Energy bounds for the spin-1 XXZ chain with random bonds

An infinite chain has spins Sₙ of length 1 (ħ = 1). A bond of type A adds SˣₙSˣₙ₊₁ + SʸₙSʸₙ₊₁ + 2 SᶻₙSᶻₙ₊₁ to H, and one of type B adds −0.5 (SˣₙSˣₙ₊₁ + SʸₙSʸₙ₊₁) − SᶻₙSᶻₙ₊₁. Each bond is independently A with probability 1/3. Bound the ground-state energy per site, e.

Bounds are rounded outwards (lower ones down, upper ones up). Gaps come from the printed bounds.

Share each term equally among the windows of three spins that hold it. H is the sum of the windows' operators, so e is at least the mean of their lowest levels.

bonds | frequency | operator | lowest level
AA | 1/9 | 0.5 (Sˣ₁Sˣ₂ + Sʸ₁Sʸ₂) + Sᶻ₁Sᶻ₂ + 0.5 (Sˣ₂Sˣ₃ + Sʸ₂Sʸ₃) + Sᶻ₂Sᶻ₃ | −2.2594
AB | 2/9 | 0.5 (Sˣ₁Sˣ₂ + Sʸ₁Sʸ₂) + Sᶻ₁Sᶻ₂ − 0.25 (Sˣ₂Sˣ₃ + Sʸ₂Sʸ₃) − 0.5 Sᶻ₂Sᶻ₃ | −1.6778
BA | 2/9 | −0.25 (Sˣ₁Sˣ₂ + Sʸ₁Sʸ₂) − 0.5 Sᶻ₁Sᶻ₂ + 0.5 (Sˣ₂Sˣ₃ + Sʸ₂Sʸ₃) + Sᶻ₂Sᶻ₃ | −1.6778
BB | 4/9 | −0.25 (Sˣ₁Sˣ₂ + Sʸ₁Sʸ₂) − 0.5 Sᶻ₁Sᶻ₂ − 0.25 (Sˣ₂Sˣ₃ + Sʸ₂Sʸ₃) − 0.5 Sᶻ₂Sᶻ₃ | −1

So e ≥ −1.4412.

From above, cut the chain into blocks in symmetrized ground states, so that cut bonds average to zero. For example, open blocks have ground energies −2.732 for A, −1.000 for B, −6.762 for AAA, −5.463 for AAB, −5.845 for ABA, −4.352 for ABB, −4.259 for BAB and −3.000 for BBB. Cuts chosen from left to right, each after seeing the bonds of the longest allowed block and the next bond, give e ≤ −0.883 for blocks of up to 2 spins, −1.147 for 4, −1.239 for 6 and −1.284 for 8.

In the optimized lower bounds below, each window may pass to the next any operator on their common spins, which can beat the shares printed above. A gap is the distance to −1.284, as a fraction of |e| ≈ 1.284.

spins | words | equal shares | gap | optimized | gap | time
3 | 4 | −1.4412 | 12% | −1.427 | 11% | 0.3 s
4 | 8 | −1.435 | 12% | −1.414 | 10% | 2 s

Hence −1.414 ≤ e ≤ −1.284. The lower bound comes from the optimized windows of four spins in this table, by a separate certificate that is not printed. As an uncertified estimate, a matrix-product state on a typical sample of 1500 bonds has −1.410 per site.